Bazley's projection for a perturbed oscillator on the line

(a) A particle on the line has H = −d²/dx² + V with V = V₀ + P, V₀ = x²/4 and P = 12/(x² + 1)² (ħ²/2m = 1). E₀ is its lowest energy. Bound E₀ from below using only matrix elements of 1/P.
(b) As in (a), with V₀ = x².
(c) As in (a), with V₀ = 4x².

Bounds are rounded outwards (lower ones down, upper ones up). Gaps and percentages come from the rounded numbers as printed.

(a) The ground state has no node, so work among even states. By symmetry all formulas are written for x > 0.

With V₀ alone the levels are eₙ = (1/2)(4n + 1), so E₀ ≥ 1/2. As P > 0, Cauchy–Schwarz gives P ≥ Σ|φᵢ⟩(M⁻¹)ᵢⱼ⟨φⱼ| over the first few eigenfunctions, with Mᵢⱼ = (φᵢ, φⱼ/P). This leaves all other levels unmoved. Here 1/P = x⁴/12 + x²/6 + 1/12. In units of ‖φ₀‖², integrals are averages over e^(−x²/2), with ⟨xⁿ⁺²⟩/⟨xⁿ⟩ = n + 1.

Start with φ₀ = e^(−x²/4):
  M₀₀ = ⟨1/12 + x²/6 + x⁴/12⟩ = 1/12 + 1/6 + 1/4 = 1/2
The lowest level moves to 1/2 + 2 = 5/2, but e₁ = 5/2 stays put and caps the bound.

Add φ₁ = (1 − x²)e^(−x²/4), of energy 5/2 and squared norm 2:
  M₀₁ = ⟨1/12 + x²/12 − x⁴/12 − x⁶/12⟩ = 1/12 + 1/12 − 1/4 − 5/4 = −4/3
  M₁₁ = ⟨1/12 − x⁴/6 + x⁸/12⟩ = 1/12 − 1/2 + 35/4 = 25/3
On this span the operator is diag(e) + M⁻¹diag(‖φ‖²) = [[343/86, 48/43], [24/43, 251/86]]. Its characteristic equation 172E² − 1188E + 1895 = 0 has no root below 2.5, which is under e₂ = 9/2 and so bounds E₀.

Add φ₂ = (1 − 2x² + x⁴/3)e^(−x²/4), of energy 9/2 and squared norm 8/3:
  M₀₂ = ⟨1/12 − 2x⁴/9 − x⁶/9 + x⁸/36⟩ = 1/12 − 2/3 − 5/3 + 35/12 = 2/3
  M₁₂ = ⟨1/12 − x²/12 − 2x⁴/9 + x⁶/9 + 5x⁸/36 − x¹⁰/36⟩ = 1/12 − 1/12 − 2/3 + 5/3 + 175/12 − 105/4 = −32/3
  M₂₂ = ⟨1/12 − x²/6 − 7x⁴/36 + x⁶/3 + 19x⁸/108 − 5x¹⁰/54 + x¹²/108⟩ = 1/12 − 1/6 − 7/12 + 5 + 665/36 − 175/2 + 385/4 = 284/9
On this span the operator is diag(e) + M⁻¹diag(‖φ‖²) = [[13451/2734, 2832/1367, 936/1367], [1416/1367, 9319/2734, 480/1367], [351/1367, 360/1367, 12819/2734]]. Its characteristic equation 10936E³ − 142356E² + 584042E − 742407 = 0 has no root below 2.515, which is under e₃ = 13/2 and so bounds E₀.

Upper bound. Take ψ = (1 + 7x²/3 + 4x⁴/3)φ with φ = e^(−x²/3), where the prefactor cancels the denominator of P. Averaging over the normalized φ², ⟨xⁿ⁺²⟩/⟨xⁿ⟩ = 3(n + 1)/4, so ⟨x²⟩ = 3/4, ⟨x⁴⟩ = 27/16, ⟨x⁶⟩ = 405/64, ⟨x⁸⟩ = 8505/256 and ⟨x¹⁰⟩ = 229635/1024. Then
  norm = ⟨16x⁸/9 + 56x⁶/9 + 73x⁴/9 + 14x²/3 + 1⟩ = 945/16 + 315/8 + 219/16 + 7/2 + 1 = 933/8
  kinetic = ⟨64x¹⁰/81 − 544x⁸/81 + 580x⁶/81 + 272x⁴/9 + 16x²⟩ = 2835/16 − 1785/8 + 725/16 + 51 + 12 = 499/8
  potential = ⟨4x¹⁰/9 + 14x⁸/9 + 73x⁶/36 + 45x⁴/2 + 129x²/4 + 12⟩ = 25515/256 + 6615/128 + 3285/256 + 1215/32 + 387/16 + 12 = 30507/128
and E₀ ≤ (499/8 + 30507/128)/(933/8) = 38491/14928 < 2.579.

So 2.515 ≤ E₀ ≤ 2.579, a gap of 3.1% of the shift that P causes (2.05). Numerically (uncertified) E₀ ≈ 2.5540. On the same scale the lower bounds 0.500, 2.500, 2.500 and 2.515 miss it by 100%, 2.6%, 2.6% and 1.9%, and the upper by 1.2%.

(b) With V₀ alone the levels are eₙ = 4n + 1, so E₀ ≥ 1. Here 1/P = x⁴/12 + x²/6 + 1/12. In units of ‖φ₀‖², integrals are averages over e^(−x²), with ⟨xⁿ⁺²⟩/⟨xⁿ⟩ = (n + 1)/2.

Start with φ₀ = e^(−x²/2):
  M₀₀ = ⟨1/12 + x²/6 + x⁴/12⟩ = 1/12 + 1/12 + 1/16 = 11/48
The lowest level moves to 1 + 48/11 = 59/11, but e₁ = 5 stays put and caps the bound.

Add φ₁ = (1 − 2x²)e^(−x²/2), of energy 5 and squared norm 2:
  M₀₁ = ⟨1/12 − x⁴/4 − x⁶/6⟩ = 1/12 − 3/16 − 5/16 = −5/12
  M₁₁ = ⟨1/12 − x²/6 − x⁴/4 + x⁶/3 + x⁸/3⟩ = 1/12 − 1/12 − 3/16 + 5/8 + 35/16 = 21/8
On this span the operator is diag(e) + M⁻¹diag(‖φ‖²) = [[3517/493, 960/493], [480/493, 2993/493]]. Its characteristic equation 493E² − 6510E + 20417 = 0 has no root below 5.126, which is under e₂ = 9 and so bounds E₀.

Upper bound. Take ψ = (1 + 3x² + 2x⁴)φ with φ = e^(−2x²/3), where the prefactor cancels the denominator of P. Averaging over the normalized φ², ⟨xⁿ⁺²⟩/⟨xⁿ⟩ = 3(n + 1)/8, so ⟨x²⟩ = 3/8, ⟨x⁴⟩ = 27/64, ⟨x⁶⟩ = 405/512, ⟨x⁸⟩ = 8505/4096 and ⟨x¹⁰⟩ = 229635/32768. Then
  norm = ⟨4x⁸ + 12x⁶ + 13x⁴ + 6x² + 1⟩ = 8505/1024 + 1215/128 + 351/64 + 9/4 + 1 = 27169/1024
  kinetic = ⟨64x¹⁰/9 − 64x⁸/3 − 80x⁶/9 + 112x⁴/3 + 196x²/9⟩ = 25515/512 − 2835/64 − 225/32 + 63/4 + 49/6 = 34441/1536
  potential = ⟨4x¹⁰ + 12x⁸ + 13x⁶ + 54x⁴ + 49x² + 12⟩ = 229635/8192 + 25515/1024 + 5265/512 + 729/32 + 147/8 + 12 = 953451/8192
and E₀ ≤ (34441/1536 + 953451/8192)/(27169/1024) < 5.232.

So 5.126 ≤ E₀ ≤ 5.232, a gap of 2.5% of the shift that P causes (4.22). Numerically (uncertified) E₀ ≈ 5.2162. On the same scale the lower bounds 1.000, 5.000 and 5.126 miss it by 100%, 5.1% and 2.1%, and the upper by 0.37%.

(c) With V₀ alone the levels are eₙ = 2(4n + 1), so E₀ ≥ 2. Here 1/P = x⁴/12 + x²/6 + 1/12. In units of ‖φ₀‖², integrals are averages over e^(−2x²), with ⟨xⁿ⁺²⟩/⟨xⁿ⟩ = (n + 1)/4.

Start with φ₀ = e^(−x²):
  M₀₀ = ⟨1/12 + x²/6 + x⁴/12⟩ = 1/12 + 1/24 + 1/64 = 9/64
The lowest level moves to 2 + 64/9 = 82/9, which is under e₁ = 10 and so bounds E₀.

Add φ₁ = (1 − 4x²)e^(−x²), of energy 10 and squared norm 2:
  M₀₁ = ⟨1/12 − x²/6 − 7x⁴/12 − x⁶/3⟩ = 1/12 − 1/24 − 7/64 − 5/64 = −7/48
  M₁₁ = ⟨1/12 − x²/2 + x⁴/12 + 2x⁶ + 4x⁸/3⟩ = 1/12 − 1/8 + 1/64 + 15/32 + 35/64 = 95/96
On this span the operator is diag(e) + M⁻¹diag(‖φ‖²) = [[22586/2173, 5376/2173], [2688/2173, 26914/2173]]. Its characteristic equation 2173E² − 49500E + 273092 = 0 has no root below 9.3768, which is under e₂ = 18 and so bounds E₀.

Upper bound. Take ψ = (1 + 9x²/4 + 5x⁴/4)φ with φ = e^(−5x²/4), where the prefactor cancels the denominator of P. Averaging over the normalized φ², ⟨xⁿ⁺²⟩/⟨xⁿ⟩ = (n + 1)/5, so ⟨x²⟩ = 1/5, ⟨x⁴⟩ = 3/25, ⟨x⁶⟩ = 3/25, ⟨x⁸⟩ = 21/125 and ⟨x¹⁰⟩ = 189/625. Then
  norm = ⟨25x⁸/16 + 45x⁶/8 + 121x⁴/16 + 9x²/2 + 1⟩ = 21/80 + 27/40 + 363/400 + 9/10 + 1 = 749/200
  kinetic = ⟨625x¹⁰/64 + 125x⁸/32 − 775x⁶/64 − 5x⁴/2 + 4x²⟩ = 189/64 + 21/32 − 93/64 − 3/10 + 4/5 = 85/32
  potential = ⟨25x¹⁰/4 + 45x⁸/2 + 121x⁶/4 + 147x⁴/4 + 34x² + 12⟩ = 189/100 + 189/50 + 363/100 + 441/100 + 34/5 + 12 = 3251/100
and E₀ ≤ (85/32 + 3251/100)/(749/200) = 4019/428 < 9.3902.

So 9.3768 ≤ E₀ ≤ 9.3902, a gap of 0.18% of the shift that P causes (7.38). Numerically (uncertified) E₀ ≈ 9.38308. On the same scale the lower bounds 2.0000, 9.1111 and 9.3768 miss it by 100%, 3.7% and 0.085%, and the upper by 0.096%.